Stability against breakup of t μ⁺ π⁻ π⁻

Four point charges move in continuous three-dimensional space, with H = Σ pᵢ²/2mᵢ + Σᵢ<ⱼ qᵢqⱼ/rᵢⱼ and ħ = 1. Particles 1 to 4 are t, π⁻, π⁻, μ⁺, with charges +1, −1, −1, +1 and masses 26.58, 1.321, 1.321, 1 in muon masses, so that energies are in muonic hartree. Only Coulomb forces act, and nothing decays. E is the bottom of the spectrum, at zero total momentum, with identical particles symmetric in space. Labels such as 12 name groups of particles. Is there a bound state, and by how much?

All bounds are rounded outwards (lower ones down, upper ones up), with T and the required −V rounded up. Percentages come from the printed numbers and, except the first trial function's, are rounded down.

By the HVZ theorem the continuum starts at the lowest breakup into two fragments. A trial energy proves binding only against lower bounds on those. A fragment with no attraction counts as 0, and a pair with attraction −g/r and ν = 1/mᵢ + 1/mⱼ has −g²/(2ν). Triples are bounded below by a verified local energy (Barta) or by their pairs. Upper bounds come from Gaussians or from their own breakups. Rounded outwards:
12 (t π⁻), 13: g = 1, ν = 1/26.58 + 1/1.321, energy [−0.62923, −0.62922]
24 (π⁻ μ⁺), 34: g = 1, ν = 1/1.321 + 1, energy [−0.28458, −0.28457]
123 (t π⁻ π⁻): [−0.66561, −0.66235], at least 5.2% below its pair 12
124 (t π⁻ μ⁺), 134: [−0.63004, −0.62922], not shown to be below its pair 12
234 (π⁻ π⁻ μ⁺): [−0.30100, −0.29912], at least 5.1% below its pair 24

The breakups, up to symmetry, are:
fragments | their charges | energy
12 + 34 | 0, 0 | [−0.91381, −0.91379]
123 + 4 | −1, +1 | [−0.66561, −0.66235]
124 + 3 | +1, −1 | [−0.63004, −0.62922]
234 + 1 | −1, +1 | [−0.30100, −0.29912]
14 + 23 | +2, −2 | 0
The lowest is 12 + 34.

A first trial function is exp(−Σ aᵢⱼrᵢⱼ²), with a₁₂ = a₁₃ = 0.20, a₂₄ = a₃₄ = 0.039 and the rest zero. Its kinetic energy is (3/2)Σaν ≈ (3/2)(2 × 0.20 × 0.7946 + 2 × 0.039 × 1.757) ≈ 0.682. Each ⟨1/r⟩ is √(8/(πΩ)), where Ω is the pair's resistance in a network of conductances aᵢⱼ: Ω₁₂ = Ω₁₃ = 4.592, Ω₁₄ = 15.32, Ω₂₃ = 8.368, Ω₂₄ = Ω₃₄ = 14.91. The potential energy is −2 × 0.7447 + 0.4077 + 0.5516 − 2 × 0.4133 ≈ −1.357. The total, about −0.675, is 26% short of −0.91381.

Sums of such Gaussians, symmetrized and with every aᵢⱼ locally optimized as a random search adds terms, under a growing cap on their widths, give in ball arithmetic the upper bounds U. Margins are relative, and rounded down.
Gaussians | U | margin below −0.91381 | seconds
1 | −0.794 | −13.2% | 0.04
3 | −0.902 | −1.30% | 0.2
8 | −0.939 | 2.75% | 0.5
20 | −0.95364 | 4.35% | 2.1
60 | −0.95638 | 4.65% | 5.8
200 | −0.95659 | 4.68% | 22

U first passes −0.91381 with eight Gaussians. The system is bound, by at least 0.0427. A separate splitting of H into triples gives E ≥ −1.0894, so the binding energy is at most 0.176.

In the last trial state (⟨1/r⟩ is rounded so as to raise the energy, and ⟨r⟩ is uncertified):
pairs | qᵢqⱼ | ⟨1/r⟩ | ⟨r⟩ | ⟨r⟩ of the pair alone
12, 13 | −1 | 0.90193 | 1.92 | 1.19
14 | +1 | 0.39916 | 3.24 | –
23 | +1 | 0.44761 | 2.98 | –
24, 34 | −1 | 0.47805 | 3.05 | 2.64
Its potential energy is thus V ≤ −1.9131, and its kinetic energy is found to be T ≤ 0.91395/m₁ + 0.49562/m₂ + 0.49562/m₃ + 0.17186/m₄. For other masses the same state, best dilated, gives E ≤ −V²/(4T). That proves binding if it's below each breakup whose fragments don't have opposite charges, since a 1/r tail binds any that do. For example:
change | T | E ≤ | those breakups ≥ | verdict
m₁ × 0.8 | 0.96522 | −0.9479 | −0.9065 (12 + 34) | bound
m₁ × 1.25 | 0.94974 | −0.9634 | −0.9199 (12 + 34) | bound
m₂ × 0.8 | 1.0505 | −0.8710 | −0.8862 (13 + 24) | undecided
m₂ × 1.25 | 0.88158 | −1.0378 | −1.0620 (12 + 34) | undecided
m₄ × 0.8 | 0.99959 | −0.9153 | −0.8784 (12 + 34) | bound
m₄ × 1.25 | 0.92225 | −0.9921 | −0.9504 (12 + 34) | bound
m₂ and m₃ × 0.8 | 1.1443 | −0.7996 | −0.7651 (12 + 34) | bound
m₂ and m₃ × 1.25 | 0.80655 | −1.1344 | −1.0888 (12 + 34) | bound
At the original masses it's enough that −V ≥ 1.8700 > √(4 × 0.95662 × 0.91381). The repulsions add up to at most 0.8468 and can only raise thresholds, so they could all be 5.0% stronger.

Suppose that only one level of the trial state's symmetry lay below ρ = −0.91381, which isn't proved. With the state's variance of 0.0191 and ρ − U ≥ 0.0427, Temple's inequality would give E ≥ −0.9565997 − 0.0191/0.0427 ≥ −1.404, no better than −1.0894. A further calculation, which weights the residual by the inverse kinetic energy (Lehmann and Goerisch), would give −0.957012. Without the hypothesis, this shows only that some level lies between that value and ρ.